Sharing out the kinetic energy in Be₂Li₂H₂¹⁵⁺ as a piece of the face-centred cubic lattice

Nuclei 1–6, of charges 1, 3, 4, 1, 3, 4, are fixed at (0,0,2), (0,1,1), (0,2,0), (1,0,1), (1,1,2) and (2,2,2), in units of 0.5/√2. An electron in ℝ³, at distances r₁, …, r₆ from them, has H = −½Δ − 1/r₁ − 3/r₂ − 4/r₃ − 1/r₄ − 3/r₅ − 4/r₆ in atomic units. How well do fragments of fewer than 6 nuclei bound its ground energy E from below?

Bounds are rounded outwards (lower ones down, upper ones up). Gaps, and the percentages of them closed, come from the printed bounds.

The point group Cs makes the sites within {2,5} and {3,6} equivalent. The distances are
site | to 1 | to 2 | to 3 | to 4 | to 5 | to 6
1 | 0 | 0.5 | 1 | 0.5 | 0.5 | 1
2 | 0.5 | 0 | 0.5 | 0.5 | 0.5 | 0.866
3 | 1 | 0.5 | 0 | 0.866 | 0.866 | 1
4 | 0.5 | 0.5 | 0.866 | 0 | 0.5 | 0.866

If H is an average of Hamiltonians with charges on fewer sites, E is at least the average of their ground energies, since H's ground state is a trial state for each of these fragments. If each fragment's weight is shared among its images under Cs, it's enough to match the total charges 1 on {1}, 6 on {2,5}, 8 on {3,6} and 1 on {4}. Single atoms do best with charge 16 each and the weights 1/16, 3/8, 1/2 and 1/16, which gives E ≥ −128. For more sites, a search with linear programs picks weights, and charges in steps of 1. Beyond pairs it skips some sets of sites, favouring the most spread out. Pairs are certified in spheroidal coordinates, larger fragments by Birman–Schwinger.

With nearest-neighbour pairs:
−½Δ − 9/r₁ − 9/r₄ (sites 0.5 apart) ≥ −61.25, weight 1/9
−½Δ − 6/r₂ − 9/r₃ (sites 0.5 apart) ≥ −52.84, weight 2/9
−½Δ − 7/r₂ − 9/r₃ ≥ −55.06, weight 2/3
The charges add up: (1/9)(9) = 1 on {1}; (2/9)(6) + (2/3)(7) = 6 on {2,5}; (2/9)(9) + (2/3)(9) = 8 on {3,6}; (1/9)(9) = 1 on {4}. So E ≥ −(1/9)(61.25) − (2/9)(52.84) − (2/3)(55.06) ≥ −55.26.

With all pairs:
−½Δ − 8/r₁ − 8/r₃ (sites 1 apart) ≥ −40.17, weight 1/8
−½Δ − 8/r₂ − 8/r₆ (sites 0.866 apart) ≥ −41.62, weight 3/4
−½Δ − 8/r₃ − 8/r₄ (sites 0.866 apart) ≥ −41.62, weight 1/8
The charges add up: (1/8)(8) = 1 on {1}; (3/4)(8) = 6 on {2,5}; (1/8)(8) + (3/4)(8) + (1/8)(8) = 8 on {3,6}; (1/8)(8) = 1 on {4}. So E ≥ −(1/8)(40.17) − (3/4)(41.62) − (1/8)(41.62) ≥ −41.44.

With triples:
−½Δ − 5/r₁ − 5/r₃ − 5/r₆ (sites 1, 1, 1 apart) ≥ −23.90, weight 1/5
−½Δ − 4/r₂ − 6/r₃ − 6/r₅ (sites 0.5, 0.5, 0.866 apart) ≥ −35.76, weight 3/25
−½Δ − 5/r₂ − 6/r₃ − 6/r₅ ≥ −39.27, weight 2/5
−½Δ − 5/r₂ − 5/r₃ − 6/r₆ (sites 0.5, 0.866, 1 apart) ≥ −31.74, weight 2/25
−½Δ − 5/r₃ − 5/r₄ − 5/r₆ (sites 0.866, 1, 0.866 apart) ≥ −25.46, weight 1/5
The charges add up: (1/5)(5) = 1 on {1}; (3/25)(10) + (2/5)(11) + (2/25)(5) = 6 on {2,5}; (1/5)(10) + (3/25)(6) + (2/5)(6) + (2/25)(11) + (1/5)(10) = 8 on {3,6}; (1/5)(5) = 1 on {4}. So E ≥ −(1/5)(23.90) − (3/25)(35.76) − (2/5)(39.27) − (2/25)(31.74) − (1/5)(25.46) ≥ −32.42.

With quadruples:
−½Δ − 4/r₁ − 3/r₂ − 4/r₃ − 5/r₆ (sites 0.5, 1, 1, 0.5, 0.866, 1 apart) ≥ −26.71, weight 1/4
−½Δ − 3/r₂ − 5/r₃ − 4/r₄ − 4/r₅ (sites 0.5, 0.5, 0.5, 0.866, 0.866, 0.5 apart) ≥ −32.16, weight 1/8
−½Δ − 3/r₂ − 4/r₃ − 4/r₄ − 5/r₆ (sites 0.5, 0.5, 0.866, 0.866, 1, 0.866 apart) ≥ −27.71, weight 1/8
−½Δ − 4/r₂ − 4/r₃ − 4/r₅ − 4/r₆ (sites 0.5, 0.5, 0.866, 0.866, 1, 0.5 apart) ≥ −30.85, weight 1/2
The charges add up: (1/4)(4) = 1 on {1}; (1/4)(3) + (1/8)(7) + (1/8)(3) + (1/2)(8) = 6 on {2,5}; (1/4)(9) + (1/8)(5) + (1/8)(9) + (1/2)(8) = 8 on {3,6}; (1/8)(4) + (1/8)(4) = 1 on {4}. So E ≥ −(1/4)(26.71) − (1/8)(32.16) − (1/8)(27.71) − (1/2)(30.85) ≥ −29.59.

All 6 nuclei together, with 10 Sturmian shells each, give −28.418 ≤ E ≤ −28.335 in 2.0 s. Gaps are measured from −28.335.
fragments | site sets tried | lower | gap/(−E) | previous gap closed | added time
atoms | 4 | −128 | 352% | – | –
nearest-neighbour pairs | 5 | −55.26 | 95% | 73% | 0.2 s
all pairs | 9 | −41.44 | 46% | 51% | 0.1 s
triples | 9 | −32.42 | 14% | 69% | 26 s
quadruples | 7 | −29.59 | 4.4% | 69% | 25 s

By weight, the chosen pairs are 0.883 apart, against 0.698 over all 15 pairs. Searching again without one pair and its equivalents takes −41.44 to −44.40 for {2,6}, −42.61 for {1,3} and −42.43 for {3,4}. The pair bound lets each fragment choose its own state, with these uncertified moments:
state | ⟨−½Δ⟩ | ⟨1/r⟩ at 1 | ⟨1/r⟩ at 2,5 | ⟨1/r⟩ at 3,6 | ⟨1/r⟩ at 4
{1,3}, charges 8, 8 | 31.1 | 4.46 | – | 4.46 | –
{2,6}, charges 8, 8 | 30.4 | – | 4.50 | 4.50 | –
{3,4}, charges 8, 8 | 30.4 | – | – | 4.50 | 4.50
all 6 | 7.6 | 1.73 | 2.88 | 1.89 | 1.90
On average they pay 30.5 of kinetic energy for 71.9 of attraction, where the real state pays 7.6 for 35.9.